Which solvable potential comes closest to a sum of two powers?

In the continuum in three dimensions, H = −∇² + V(r) (ħ = 1, mass ½), with V(r) = r^(1/3) − 1/r. With n radial nodes, bound the levels (n = 0, ℓ = 0), (n = 0, ℓ = 1), (n = 1, ℓ = 0) and (n = 1, ℓ = 1) by pointwise comparison with solvable potentials. Errors, in brackets, are relative to the kinetic energy.

Bounds are rounded outwards (lower ones down, upper ones up). Errors and the gap come from the printed numbers.

Let U be V plus the centrifugal term. If U − W ≥ c everywhere, min–max puts each level above c plus W's level, and U − W ≤ c puts it below. Each c is proved in interval arithmetic, for rounded parameters. Only some of the forms tried are listed. On each side the last is the best, leaving aside any that barely improves on a simpler one. Errors are measured from the middle of the node count's interval.

For n = 0, ℓ = 0, U = r^(1/3) − 1/r, and a validated node count gives 1.0171 < E < 1.0172, with a kinetic energy near 0.576.
- The Coulomb form, W = s(s − 1)/r² − b/r, has the level −b²/(2n + 2s)². With s = 1 and b = 1.49: W = −1.49/r and U − W ≥ 1.4681, tightest at r ≈ 1.3. Adding −(1.49/2)² ≈ −0.5550 gives E ≥ 0.913 (18%).
- From below, the search found no gain from moving s away from 1 in the Coulomb form.
- The oscillator form, W = s(s − 1)/r² + b²r², has the level b(4n + 2s + 1). With s = 1 and b = 0.29: W = 0.0841r² and U − W ≤ 0.4404, tightest at r ≈ 2.3. Adding 0.29·3 ≈ 0.8700 gives E ≤ 1.311 (51%).
- The trigonometric Rosen–Morse form, W = s(s − 1)α²/sin²(αr) − bα cot(αr), has the level −b²/(2n + 2s)² + α²(n + s)² inside a wall at π/α. With α = 0.47, s = 1.06 and b = 1.36: W = 0.01404924/sin²(0.47r) − 0.6392 cot(0.47r) and U − W ≤ 1.2082, tightest at r ≈ 2.4. Adding 0.4982² − (1.36/2.12)² ≈ −0.1633 gives E ≤ 1.045 (4.8%).
- From above, the search found no gain from moving s away from 1 in the oscillator form.
The gap is 23%. This is how far the two best curves lie from U:
r | 0.4 | 0.9 | 1.7 | 2.9 | 4.4
probability inside r | 2% | 15% | 49% | 85% | 98%
Coulomb, below | 0.494 | 0.042 | 0.014 | 0.127 | 0.282
trigonometric Rosen–Morse, above | 0.014 | 0.017 | 0.008 | 0.007 | 0.162

For n = 0, ℓ = 1, U = r^(1/3) − 1/r + 2/r², and a validated node count gives 1.61917 < E < 1.61918, with a kinetic energy near 0.413.
- Coulomb, with s = 2 and b = 2.54: W = 2/r² − 2.54/r and U − W ≥ 1.9547, tightest at r ≈ 3.1. Adding −(2.54/4)² ≈ −0.4032 gives E ≥ 1.551 (17%).
- The Pöschl–Teller form, W = α²s(s − 1)/sinh²(αr) − α²b(b + 1) sech²(αr), has the level −α²(b − s − 2n)² if b > s + 2n. With α = 0.24, s = 1.58 and b = 3.79: W = 0.05278464/sinh²(0.24r) − 1.04567616 sech²(0.24r) and U − W ≥ 1.8841, tightest at r ≈ 1.9 and 4.6. Adding −(0.24·2.21)² ≈ −0.2813 gives E ≥ 1.602 (4.2%).
- Oscillator, with s = 2 and b = 0.158: W = 2/r² + 0.024964r² and U − W ≤ 0.9381, tightest at r ≈ 4.0. Adding 0.158·5 ≈ 0.7900 gives E ≤ 1.729 (27%).
- Trigonometric Rosen–Morse, with α = 0.23, s = 2.28 and b = 2.57: W = 0.15438336/sin²(0.23r) − 0.5911 cot(0.23r) and U − W ≤ 1.66978, tightest at r ≈ 1.9 and 4.6. Adding 0.5244² − (2.57/4.56)² ≈ −0.04265 gives E ≤ 1.6272 (1.9%).

For n = 1, ℓ = 0, U = r^(1/3) − 1/r, and a validated node count gives 1.7398 < E < 1.7399, with a kinetic energy near 0.441.
- Coulomb, with s = 1 and b = 2.54: W = −2.54/r and U − W ≥ 1.9547, tightest at r ≈ 3.1. Adding −(2.54/4)² ≈ −0.4032 gives E ≥ 1.551 (43%).
- Pöschl–Teller, with α = 0.37, s = 0.67 and b = 3.5: W = −0.03026859/sinh²(0.37r) − 2.156175 sech²(0.37r) and U − W ≥ 1.7156, tightest at r ≈ 0.42 and 4.9. Adding −(0.37·0.83)² ≈ −0.0943 gives E ≥ 1.621 (27%).
- Oscillator, with s = 1 and b = 0.11: W = 0.0121r² and U − W ≤ 1.2179, tightest at r ≈ 5.6. Adding 0.11·7 ≈ 0.7700 gives E ≤ 1.988 (56%).
- Trigonometric Rosen–Morse, with α = 0.27, s = 1.18 and b = 1.83: W = 0.01548396/sin²(0.27r) − 0.4941 cot(0.27r) and U − W ≤ 1.6112, tightest at r ≈ 0.64 and 5.8. Adding 0.5886² − (1.83/4.36)² ≈ 0.1703 gives E ≤ 1.782 (9.6%).

For n = 1, ℓ = 1, U = r^(1/3) − 1/r + 2/r², and a validated node count gives 2.0198 < E < 2.0199, with a kinetic energy near 0.409.
- Coulomb, with s = 2 and b = 3.72: W = 2/r² − 3.72/r and U − W ≥ 2.2535, tightest at r ≈ 4.8. Adding −(3.72/6)² ≈ −0.3844 gives E ≥ 1.869 (37%).
- Pöschl–Teller, with α = 0.17, s = 1.54 and b = 6.17: W = 0.02403324/sinh²(0.17r) − 1.27850421 sech²(0.17r) and U − W ≥ 2.1943, tightest at r ≈ 1.7 and 7.6. Adding −(0.17·2.63)² ≈ −0.1999 gives E ≥ 1.994 (6.3%).
- Oscillator, with s = 2 and b = 0.086: W = 2/r² + 0.007396r² and U − W ≤ 1.4088, tightest at r ≈ 7.3. Adding 0.086·9 ≈ 0.7740 gives E ≤ 2.183 (40%).
- Trigonometric Rosen–Morse, with α = 0.17, s = 2.45 and b = 3.29: W = 0.10266725/sin²(0.17r) − 0.5593 cot(0.17r) and U − W ≤ 1.9186, tightest at r ≈ 1.9 and 8.0. Adding 0.5865² − (3.29/6.9)² ≈ 0.1166 gives E ≤ 2.036 (3.9%).

By these comparisons, the step from (n = 0, ℓ = 1) up to (n = 1, ℓ = 0) is between −0.01 and 0.18, which leaves their order open.